Two-dimensional H₂⁺ at a bond length of 2.5, odd in x and z: a lower bound from the local energy, built term by term

An electron moves in the xz plane around two fixed nuclei on the z axis: A, of charge 1, at z = −1.25, and B, of charge 1, at z = 1.25. Its distances are a from A and b from B. E is the lowest level that is odd in x and z. In atomic units, without the constant Coulomb energy between A and B,
  H = −∇²/2 + V, with V = −1/a − 1/b.
A large variational calculation gives E ≈ −0.353087 (computed), and the continuum for this symmetry starts at 0. The task is to prove a lower bound without a basis set.

Use the elliptic coordinates λ = 2(a + b)/5 and μ = 2(a − b)/5, and let p = λ² − μ², so that λ ≥ 1, −1 ≤ μ ≤ 1 and V = −8λ/(5p). The lowest state is unique and has no nodes beyond those that its symmetry forces, so it is χ times a function of λ and μ that is even in μ, where χ = xz. As ∇²χ = 0, ∇²(χf) = χΔf, where Δf = ∇²f + 2∇χ·∇f/χ. Then
  |∇λ|² = 16(λ² − 1)/(25p), |∇μ|² = 16(1 − μ²)/(25p), ∇λ·∇μ = 0, Δλ = 16λ/(5p) − 32/(25λp), Δμ = 32/(25μp) − 16μ/(5p).

The local energy of φ = χ exp(−S) is
  W = Hφ/φ = V + ΔS/2 − |∇S|²/2.
For any state ψ of this form, integration by parts gives ⟨ψ|H − W|ψ⟩ = ∫|∇ψ − ψ∇φ/φ|²/2 ≥ 0, so E ≥ inf W (Barta's inequality). Here S must be finite inside the region. It may have cusps, but no kink across a line, which would add a delta function to W. W is concave in the coefficients of S, so optimizing them is a convex problem with one constraint for each configuration, and only a few constraints are active. Adding a multiple of f to S changes W at the rate Δf/2 − ∇S·∇f. It can raise the best bound by at most its coefficient times the sum of these rates, weighted by the active constraints' Lagrange multipliers. Limits are for ε → 0⁺. Where W diverges, the constraint is that its leading coefficient is not negative, and the rates are those of that coefficient. The rates use the printed coefficients. Multipliers and optimized values are only computed. The multipliers add up to 1, apart from those where W diverges, and negligible ones are left out. “Proved” means that W ≥ the bound, with its denominators cleared, was verified rigorously for all configurations by Bernstein subdivision. Proved bounds are rounded down, and the gaps and their percentages come from the bounds and E as printed.

Start with S = αλ, for which
  W = −16α/(25λp) − 8α²(λ² − 1)/(25p) + 8(α − 1)λ/(5p).
With α = 1.67, E ≥ −0.9 is proved, which leaves a gap of 0.55 to the computed E.
At the optimum, the active constraints are:
  (1) λ = 1/ε + 1, μ = 0 (far away, in the midplane): W → −8α²/25, multiplier 1
  (2) λ = 1 + ε, μ = 1 (at B): εW → 0.48α − 0.8, multiplier 2.2

Each new term comes from a scan of simple ones, with constants sized from the variational wave function. Every candidate in turn is added, with all the coefficients roughly optimized, and one is picked by how much of the gap it closes, with a penalty for a long Δf. The other candidates shown are sampled afterwards, favouring those that gain, but leaving out any that beat it or nearly tie. Pairs of the candidates shown are tried too, though some may be skipped. A pair is kept only if it looks clearly better than those tried that include the term picked and have no tiny coefficient. The search also tries dropping a term that it added earlier, or changing any constant in it. These tries are reported only when they are adopted.

Round 1. About 35 candidates are tried for a term βf, including these:
  f = ln(λ), Δf = 16(4 − 1/λ²)/(25p).
  f = μ⁶, Δf = 96(7μ⁴ − 10μ⁶)/(25p).
  f = μ²/(2 + μ²), Δf = (96(1 − 2μ²)/(2 + μ²) + 32(10μ⁴ − 7μ²)/(2 + μ²)² + 128(μ⁴ − μ⁶)/(2 + μ²)³)/(25p).
  f = ln(4 + μ) + ln(4 − μ), Δf = −32(48 − 97μ² + 4μ⁴)/(25(λ² − μ²)(μ² − 16)²).
  f = 1/λ, Δf = −48/(25λp).
  f = ln(λ² + μ²), Δf = 64(1 + 2λ² + 2μ²)/(25(λ² + μ²)²).
  f = 1/λ², Δf = −32(1/λ⁴ + 2/λ²)/(25p).
With all the coefficients optimized again:
  f | rates at (1), (2) | weighted sum | best β | bound
  ln(λ) | 0, 0.48 | 1.1 | 0.64 | −0.41
  μ⁶ | 0, −2.9 | −6.4 | −0.067 | −0.68
  μ²/(2 + μ²) | 0, −0.21 | −0.46 | −0.49 | −0.67
  ln(4 + μ) + ln(4 − μ) | 0, 0.064 | 0.14 | 2.4 | −0.60
  1/λ | 0, −0.48 | −1.1 | −0.77 | −0.42
  ln(λ² + μ²) | 0, 0 | 0 | no gain (meaning under about 1% of what is left to gain)
  1/λ² | 0, −0.96 | −2.1 | −0.53 | −0.46
Keep ln(λ), so that S = αλ + β ln(λ).
With β = 0.63 and α = 1.04, E ≥ −0.407 is proved, which leaves a gap of 0.054.
At the optimum, the active constraints are:
  (1) λ = 2.44, μ = 1 (on the axis, 1.8 from B): multiplier 1
  (2) λ = 1 + ε, μ = 1 (at B): εW → 0.48α + 0.48β − 0.8, multiplier 0.19
Constraint (1) lies on μ = 1, where
  W = −8β/(25λ²) − 16β/(25λ²(λ² − 1)) − 16α/(25λ(λ² − 1)) + 8β/(5(λ² − 1)) + 8(α − 1)λ/(5(λ² − 1)) − 8(β/λ + α)²/25.

Round 2. About 30 candidates are tried for a term γf, including these:
  f = μ², Δf = 96(1 − 2μ²)/(25p).
  f = μ⁶.
  f = 1/(4 + μ) + 1/(4 − μ), Δf = −256(48 − 95μ² + 2μ⁴)/(25(λ² − μ²)(μ² − 16)³).
  f = ln(3 + λ²), Δf = (96(2λ² − 1)/(3 + λ²) + 64(λ² − λ⁴)/(3 + λ²)²)/(25p).
  f = ln(3 − μ²), Δf = (96(2μ² − 1)/(3 − μ²) + 64(μ⁴ − μ²)/(3 − μ²)²)/(25p).
  f = ln(10 + λ²), Δf = (96(2λ² − 1)/(10 + λ²) + 64(λ² − λ⁴)/(10 + λ²)²)/(25p).
With all the coefficients optimized again:
  f | rates at (1), (2) | weighted sum | best γ | bound
  μ² | −0.39, −0.96 | −0.57 | −0.093 | −0.359
  μ⁶ | −1.2, −2.9 | −1.8 | −0.039 | −0.375
  1/(4 + μ) + 1/(4 − μ) | −0.014, −0.034 | −0.020 | −2.8 | −0.360
  ln(3 + λ²) | −0.076, 0.24 | −0.030 | −0.15 | −0.402
  ln(3 − μ²) | 0.19, 0.48 | 0.28 | 0.23 | −0.361
  ln(10 + λ²) | −0.019, 0.087 | −0.0025 | no gain
Keep μ², so that S = αλ + β ln(λ) + γμ².
With γ = −0.093, β = 0.52 and α = 0.963, E ≥ −0.3588 is proved, which leaves a gap of 0.0057.
At the optimum, the active constraints are:
  (1) λ = 2.64, μ = 0.72 (2.4 from B): multiplier 0.97
  (2) λ = 1, μ = 0.71 (between A and B, 0.36 from B): multiplier 0.03
Constraint (2) lies on λ = 1, where
  W = 16γ/25 − 32γ²μ²/25 + 8(3α + 3β + 4γ − 5)/(25(1 − μ²)) − 16γμ²/(5(1 − μ²)).

Round 3. About 25 candidates are tried for a term δf, including these:
  f = ln(3 + λ), Δf = (−32/(λ(3 + λ)) + 80λ/(3 + λ) − 16(λ² − 1)/(3 + λ)²)/(25p).
  f = μ⁶.
  f = ln(λ² + μ²).
  f = 1/λ.
  f = λ², Δf = 96(2λ² − 1)/(25p). It makes ε²W → −32δ²/25 at λ = 1/ε + 1, μ = 0, so δ = 0.
The rates are left out, because not all their weighted sums are reliable.
With all the coefficients optimized again:
  f | best δ | bound
  ln(3 + λ) | −0.74 | −0.3557
  μ⁶ | 0.00048 | −0.3587
  ln(λ² + μ²) | no gain
  1/λ | −0.24 | −0.3536
Keep 1/λ, so that S = αλ + β ln(λ) + γμ² + δ/λ.
With δ = −0.25, γ = −0.092, β = 0.214 and α = 1.0376, E ≥ −0.35358 is proved, which leaves a gap of 0.00049.
At the optimum, the active constraints are:
  (1) λ = 3.14, μ = 0.72 (3.0 from B): multiplier 0.77
  (2) λ = 1.47, μ = 0.72 (0.94 from B): multiplier 0.23

Round 4. About 20 candidates are tried for a term ηf, including these:
  f = λ². It makes ε²W → −32η²/25 at λ = 1/ε + 1, μ = 0, so η = 0.
  f = μ⁶.
  f = ln(3 − μ²).
  f = ln(2 + μ²), Δf = (96(1 − 2μ²)/(2 + μ²) + 64(μ⁴ − μ²)/(2 + μ²)²)/(25p).
  f = 1/λ².
  f = μ²/(2 + μ²).
  f = 1/(2 + μ) + 1/(2 − μ), Δf = −128(12 − 23μ² + 2μ⁴)/(25(λ² − μ²)(μ² − 4)³).
With all the coefficients optimized again:
  f | rates at (1), (2) | weighted sum | best η | bound
  μ⁶ | 0.11, 0.60 | 0.22 | 0.00048 | −0.35346
  ln(3 − μ²) | −0.0050, −0.029 | −0.011 | −0.011 | −0.35344
  ln(2 + μ²) | −0.0059, −0.034 | −0.012 | −0.012 | −0.35343
  1/λ² | 0.030, −0.074 | 0.0061 | 0.047 | −0.35328
  μ²/(2 + μ²) | −0.0090, −0.051 | −0.019 | −0.0066 | −0.35345
  1/(2 + μ) + 1/(2 − μ) | 0.0061, 0.034 | 0.013 | 0.0093 | −0.35344
Keep 1/λ², so that S = αλ + β ln(λ) + γμ² + δ/λ + η/λ².
With η = 0.047, δ = −0.381, γ = −0.092, β = 0.1514 and α = 1.0471, E ≥ −0.353287 is proved, which leaves a gap of 0.00020.
At the optimum, the active constraints are:
  (1) λ = 3.4, μ = 0.72 (3.4 from B): multiplier 0.653
  (2) λ = 1.68, μ = 0.72 (1.2 from B): multiplier 0.34
  (3) λ = 1, μ = 0.72 (between A and B, 0.35 from B): multiplier 0.007

Round 5. About 19 candidates are tried for a term ζf, including these:
  f = 1/(2 + μ) + 1/(2 − μ).
  f = ln(λ² + μ²).
  f = ln(2 + μ) + ln(2 − μ), Δf = −32(12 − 25μ² + 4μ⁴)/(25(λ² − μ²)(μ² − 4)²).
  f = μ⁶.
  f = 1/(1.3 + μ) + 1/(1.3 − μ), Δf = −33280(507 − 914μ² + 200μ⁴)/((100μ² − 169)³(λ² − μ²)).
The rates are left out, because not all their weighted sums are reliable.
With all the coefficients optimized again:
  f | best ζ | bound
  1/(2 + μ) + 1/(2 − μ) | 0.0095 | −0.353161
  ln(λ² + μ²) | −0.00084 | −0.353277
  ln(2 + μ) + ln(2 − μ) | −0.023 | −0.353152
  μ⁶ | 0.00048 | −0.353182
  1/(1.3 + μ) + 1/(1.3 − μ) | 0.00033 | −0.353211
Keep ln(2 + μ) + ln(2 − μ), so that S = αλ + β ln(λ) + γμ² + δ/λ + η/λ² + ζ(ln(2 + μ) + ln(2 − μ)).
With ζ = −0.023, η = 0.047, δ = −0.381, γ = −0.09853, β = 0.1512 and α = 1.0468, E ≥ −0.353155 is proved, which leaves a gap of 0.000068.

In all, S = 1.0468λ + 0.1512 ln(λ) − 0.09853μ² − 0.381/λ + 0.047/λ² − 0.023(ln(2 + μ) + ln(2 − μ))
gives E ≥ −0.353155. The gap is 0.012% of the first one, and 0.019% of the binding energy. Optimized, all the terms give −0.353152, and leaving out one that was added earlier would give:
  without ln(λ): −0.3567
  without μ²: −0.3552
  without 1/λ: −0.35395
  without 1/λ²: −0.35343